Local-energy lower bounds in the S sector of (d, π⁺, π⁻)

Particle 1 is a deuteron of mass 13.44, 2 is a pion of mass 1, and 3 is a pion of mass 1, idealized as nonrelativistic point charges in continuous space. With ħ, e and the pion's mass set to 1,
H = p₁²/26.88 + p₂²/2 + p₃²/2 − 1/r₁ − 1/r₂ + 1/r₁₂,
where r₁ and r₂ are measured from particle 3 and p₃ = −p₁ − p₂.
The S sector has L = 0 and even parity. Its continuum starts at E∞ = −0.46537396…, the 1s energy of (d, π⁻), whose reduced mass is about 0.9307. Bound the bottom E₁ of its spectrum from below without knowing any higher level, with gaps relative to |E∞|.

Bounds are rounded outwards (lower ones down, upper ones up). Gaps come from the printed numbers, as does the final percentage, which is rounded up.

Barta's inequality. Take φ = exp(−S), which needn't be normalizable. Writing ψ = φf gives ⟨H⟩ = ∫ |φ|² Σᵢ|∇ᵢf|²/(2mᵢ) + ⟨Hφ/φ⟩, so E₁ is at least the infimum of the local energy Hφ/φ = V + Σᵢ(ΔᵢS − |∇ᵢS|²)/(2mᵢ). The poles of the potential V cancel if S's slope in each distance is exactly that pair's reduced mass times its attraction, here (336/361) × 1, 0.5 × 1 and −(336/361) × 1. That gives S₀ ≈ 0.930748r₁ + 0.5r₂ − 0.930748r₁₂ and, with θᵢ the angle at particle i,
Hφ/φ ≈ −1.181 + 0.064 cos θ₁ + 0.465 cos θ₂ − 0.465 cos θ₃.
This is least on a straight line, since a stationary triangle would need all three cosines' coefficients to share a strict sign. With particle 1, 2 or 3 in the middle it is −1.245, −2.047 or −0.187, so E₁ ≥ −2.05. Dropping the repulsion and p₃² gives −7.22, which is worse. From above, 126 Hylleraas terms reach only −0.465306, so the bound is E₁ ≤ E∞ ≤ −0.465373.

Cubic corrections. Take S = S₀ + P/(ℓ² + r₁² + r₂²) with ℓ = 3, where the cubic P leaves those slopes unchanged wherever two particles meet. Hφ/φ is concave in P, so the best P solves a convex problem. Its terms were dropped one at a time, always the one least missed on a sample of triangles. The table admits them in the reverse order, and gives the best bound so far:
term added | E₁ ≥ | gap/|E∞|
r₁₂² | −2.05 | 3.4
r₁(r₂² − r₁₂²) | −1.55 | 2.3
r₂(r₁² − r₁₂²) | −1.423 | 2.1
r₂³ | −1.378 | 2.0
r₁₂³ | −1.365 | 1.9
[r₁r₂(r₁ + r₂ − r₁₂) + r₁₂(r₁² + r₂²)/2] | −1.321 | 1.8
r₁³ | −1.016 | 1.2
r₁₂(r₁² − r₂²) | −0.994 | 1.1
r₁² | −0.949 | 1.0
r₂² | −0.944 | 1.0
With all the terms, ℓ = 1 gives −1.086, ℓ = 7 gives −1.186 and ℓ = 20 gives −1.69.

Certificates. Clearing denominators turns Hφ/φ − E into a polynomial of degree 11, and its Bernstein coefficients are checked to be nonnegative on boxes of size and shape that cover all triangles, however large. With P's coefficients rounded, which can cost a little,
P = 1.6r₁₂² − 0.38r₁(r₂² − r₁₂²) proves E₁ ≥ −1.57;
P = 3.01r₁₂² − 0.855r₁³ − 0.758r₂³ − 0.963r₁₂³ − 1.36r₁(r₂² − r₁₂²) − 1.25r₂(r₁² − r₁₂²) + 1.49[r₁r₂(r₁ + r₂ − r₁₂) + r₁₂(r₁² + r₂²)/2] proves E₁ ≥ −1.022;
P = 1.66r₁² + 2.81r₁₂² − 0.833r₁³ − 0.777r₂³ − 0.863r₁₂³ − 1.34r₁(r₂² − r₁₂²) − 1.05r₂(r₁² − r₁₂²) − 0.309r₁₂(r₁² − r₂²) + 1.39[r₁r₂(r₁ + r₂ − r₁₂) + r₁₂(r₁² + r₂²)/2] proves E₁ ≥ −0.953. On a few triangles, the local energy of S₀ compares as follows with that for the last P, whose three parts use the unrounded slopes:
r₁, r₂, r₁₂ | Hφ/φ for S₀ | S's three slopes | V | terms linear in S | quadratic term | Hφ/φ
1, 2, 1 | −1.25 | 1.03, 0.0841, −0.107 | −0.500 | 1.142 | −0.666 | −0.024
1, 2, 3 | −0.19 | 1.19, 0.431, 0.199 | −1.17 | 1.63 | −0.56 | −0.10
1, 5, 4 | −1.25 | 0.870, −0.293, 0.564 | −0.95 | 0.84 | −0.21 | −0.32
1, 5, 6 | −0.19 | 1.13, 0.0352, 0.159 | −1.03 | 1.22 | −0.68 | −0.49
2, 1, 1 | −2.05 | 0.774, 0.403, −0.198 | −0.50 | 0.98 | −0.88 | −0.40
2, 10, 10 | −0.76 | 0.931, −0.207, 0.264 | −0.500 | 0.391 | −0.475 | −0.584
5, 2, 4 | −1.57 | 0.0402, 0.420, 0.417 | −0.45 | 0.45 | −0.23 | −0.23
6, 8, 10 | −0.77 | 0.468, −0.0847, 0.331 | −0.19 | −0.10 | −0.17 | −0.46

What holds the cubic bound down at ℓ = 3. The dual optimum (uncertified) is a distribution over the triangles where Hφ/φ is least. Each row merges nearby triangles and shows the heaviest:
weight | r₁, r₂, r₁₂
43% | 2.12, 2.99, 4.23
22% | 0.840, 0.840, ≈ 0 (flat)
17% | infinitely large, as 1.00 : 1.00 : ≈ 0 (flat)
12% | ≈ 0, 2.84, 2.84 (flat)
5% | infinitely large, as 1.00 : ≈ 0 : 1.00 (flat)
1% | all others

Higher degrees. Take S = S₀ + P/(ℓ² + r₁² + r₂²)ⁿ, with P of degree 2n + 1 and ℓ from a coarse scan:
n | coefficients | ℓ | E₁ ≥ | gap/|E∞| | seconds
1 | 10 | 3 | −0.944 | 1.0 | 0.8
2 | 40 | 3 | −0.495 | 0.064 | 6
3 | 98 | 3 | −0.465586 | 4.6e-4 | 70
At n = 3 the proof falls short of the optimum on sampled triangles by over 15% of the gap, so these functions may allow a better bound.
So −0.465586 ≤ E₁ ≤ −0.465373. That doesn't decide whether the π⁺ binds, but any binding is under 0.046% of |E∞|.